A quantum dot of 17 unit cubes in three layers

Layer 1:
· · A · ·
· · B · ·
· C D · ·
E F G H ·
· I · · ·

Layer 2:
· · · · ·
· · · · ·
· J · · ·
K L M N O
· · P · ·

Layer 3:
· · · · ·
· · · · ·
· · · · ·
· · · · Q
· · · · ·

Layers are stacked along z, with x to the right and y up the page. Bound the lowest eigenvalue λ of the continuum −∇² in the union of A to Q, with ψ = 0 on its surface. How is the kinetic energy shared between the directions?

Bounds, including the ranges in percent, are rounded outwards (lower ones down, upper ones up). Gaps and those ranges come from the printed bounds.

Enlarging the dot lowers λ, so the enclosing 5×5×3 box gives λ ≥ π²(1/25 + 1/25 + 1/9) ≥ 1.886. The ball of the same volume 17, with a radius just under 1.5951, lies lower too (Faber–Krahn), so λ ≥ π²/1.5951² ≥ 3.879. Along a wall-to-wall chord of length ℓ, the kinetic energy is at least π²/ℓ² per unit probability. Summed over the axis-parallel chords through a point, 1/ℓ² is 1/16 + 1/16 + 1/4 = 3/8 in G; 1/16 + 1/9 + 1/4 = 61/144 in F; 1/25 + 1/4 + 1/4 = 27/50 in L and M; 1/9 + 1/4 + 1/4 = 11/18 in C; 1/25 + 1/4 + 1 = 129/100 in K, N and O; 1/16 + 1/4 + 1 = 21/16 in D, E and H; and no less in A, B, I, J, P and Q. So λ ≥ 3π²/8 ≥ 3.701.

A plane section, which costs at least its own lowest level (certified separately), can replace two of the chords. Each cube then pays for its section and for the chord normal to it.

normal | sections and their lower bounds | a cheapest cube | λ ≥
x | CFIJL 4.69; ABDGMP 8.50; EK, HN, OQ 12.33 | L: 4.69 + π²/25 | 5.08
y | EFGHKLMNOQ 3.05; CDJ 9.58; A, B, I, P 19.73 | G: 3.05 + π²/16 | 3.66
z | ABCDEFGHI 4.00; JKLMNOP 7.24; Q 19.73 | C: 4.00 + π²/4 | 6.46

The inscribed 4×1×2 box EFGHKLMN gives λ ≤ 21π²/16 ≤ 12.96. A better trial state mixes the normalized ground states of four boxes, each extended by zero: u₁ on EFGHKLMN (4×1×2, level 12.96), u₂ on CDFG (2×2×1, level 14.81), u₃ on CFJL (1×2×2, level 14.81) and u₄ on MP (1×2×1, level 22.21). Where they overlap, (∫uᵢuⱼ, ∫∇uᵢ·∇uⱼ) is (0.305, 1.70) for u₁u₂; (0.347, 1.94) for u₁u₃; (0.208, 1.16) for u₁u₄; (0.360, 2.67) for u₂u₃. These are rounded to the safe side, and ψ = 10u₁ + 6u₂ + 6u₃ + u₄ has ∫ψ² ≥ 281.32 and ∫|∇ψ|² ≤ 3036.77, so λ ≤ 10.80.

Hersch's method gives each shared face its own number p, and adds p∫ψ² over that face to the energy on one side and −p∫ψ² on the other, which changes nothing in total. Each cube then separates into intervals with these Robin coefficients at their ends (∞ at walls), and λ is at least the lowest cube's level. The table gives each interval's two coefficients and its ground state, with rounded constants and coordinates measured within the cube, and adds up the exact levels, each rounded down.

cube | x ends: ground state | y | z | level ≥
A | (∞, ∞): sin(πx) | (−3.4, ∞): sinh(3.39(1−y)) | (∞, ∞): sin(πz) | 9.86 − 11.51 + 9.86 = 8.21
B | (∞, ∞): sin(πx) | (−3.4, 3.4): exp(−3.4y) | (∞, ∞): sin(πz) | 9.86 − 11.56 + 9.86 = 8.16
C | (∞, 0.9): sin(1.99x) | (−0.9, ∞): sin(0.542(1−y)) | (∞, 0.8): sin(1.96z) | 3.97 + 0.29 + 3.83 = 8.09
D | (−0.9, ∞): sin(0.542(1−x)) | (−1.5, 3.4): sinh(1.43(1−y) + 0.45) | (∞, ∞): sin(πz) | 0.29 − 2.06 + 9.86 = 8.09
E | (∞, −2.2): sinh(2.14x) | (∞, ∞): sin(πy) | (∞, 0.3): sin(1.74z) | −4.58 + 9.86 + 3.03 = 8.31
F | (2.2, 0.6): sin(1.41x + 0.57) | (3.4, 0.9): sin(1.63y + 0.45) | (∞, 0.5): sin(1.84z) | 1.97 + 2.65 + 3.37 = 7.99
G | (−0.6, 2.1): sin(0.399(1−x) + 0.19) | (∞, 1.5): sin(2.17y) | (∞, 0.4): sin(1.79z) | 0.15 + 4.72 + 3.20 = 8.07
H | (−2.1, ∞): sinh(2.03(1−x)) | (∞, ∞): sin(πy) | (∞, 0.1): sin(1.63z) | −4.12 + 9.86 + 2.66 = 8.40
I | (∞, ∞): sin(πx) | (∞, −3.4): sinh(3.39y) | (∞, ∞): sin(πz) | 9.86 − 11.51 + 9.86 = 8.21
J | (∞, ∞): sin(πx) | (−1.7, ∞): sinh(1.55(1−y)) | (−0.8, ∞): sin(0.759(1−z)) | 9.86 − 2.42 + 0.57 = 8.01
K | (∞, −2): sinh(1.92x) | (∞, ∞): sin(πy) | (−0.3, ∞): sin(1.35(1−z)) | −3.67 + 9.86 + 1.82 = 8.01
L | (2, 0.5): cos(1.34x − 0.98) | (∞, 1.7): sin(2.22y) | (−0.5, ∞): sin(1.17(1−z)) | 1.79 + 4.94 + 1.35 = 8.08
M | (−0.5, 2): sin(0.575(1−x) + 0.28) | (3.4, ∞): sin(2.51(1−y)) | (−0.4, ∞): sin(1.26(1−z)) | 0.33 + 6.28 + 1.59 = 8.20
N | (−2, 2.8): sinh(1.99(1−x) + 0.89) | (∞, ∞): sin(πy) | (−0.1, ∞): sin(1.50(1−z)) | −3.95 + 9.86 + 2.26 = 8.17
O | (−2.8, ∞): sinh(2.78(1−x)) | (∞, ∞): sin(πy) | (∞, 3.4): sin(2.51z) | −7.72 + 9.86 + 6.28 = 8.42
P | (∞, ∞): sin(πx) | (∞, −3.4): sinh(3.39y) | (∞, ∞): sin(πz) | 9.86 − 11.51 + 9.86 = 8.21
Q | (∞, ∞): sin(πx) | (∞, ∞): sin(πy) | (−3.4, ∞): sinh(3.39(1−z)) | 9.86 + 9.86 − 11.51 = 8.21

Hence λ ≥ 7.99, set by F, which beats the planes' 6.46. Subdividing tightens this. Each row below uses the optimal p on its grid for the lower bound, and Rayleigh–Ritz with piecewise triquadratic functions for the upper one. Graded parts grow as 1:3:5 from both ends.

parts per side | numbers p | functions | lower | upper | gap/upper | time
1 | 21 | 43 | 8.08 | 9.51 | 15% | 10 ms
2 equal | 288 | 663 | 8.38 | 9.28 | 9.7% | 40 ms
4 equal | 2784 | 6895 | 8.73 | 9.18 | 4.9% | 0.5 s
4 graded | 2784 | 6895 | 8.85 | 9.15 | 3.3% | 0.4 s
6 graded | 9936 | 25223 | 8.97 | 9.13 | 1.8% | 4.9 s

Let T be the ground state's kinetic energy along one axis. Multiplying that term by t is the same as dividing lengths along the axis by √t, and the new level is at most 9.13 + (t − 1)T.

axis | t | lower | upper | hence
x | 0.64 | 7.95 | 8.20 | T ≤ 3.28
x | 1.44 | 9.63 | 9.95 | T ≥ 1.13
y | 0.64 | 7.35 | 7.56 | T ≤ 4.95
y | 1.44 | 10.24 | 10.60 | T ≥ 2.52
z | 0.64 | 7.61 | 7.89 | T ≤ 4.23
z | 1.44 | 10.17 | 10.48 | T ≥ 2.36

With 8.97 ≤ λ ≤ 9.13, T is 12% to 37% of λ along x (the best trial state has 23.6%), 27% to 56% of λ along y (the best trial state has 41.3%) and 25% to 48% of λ along z (the best trial state has 35.1%).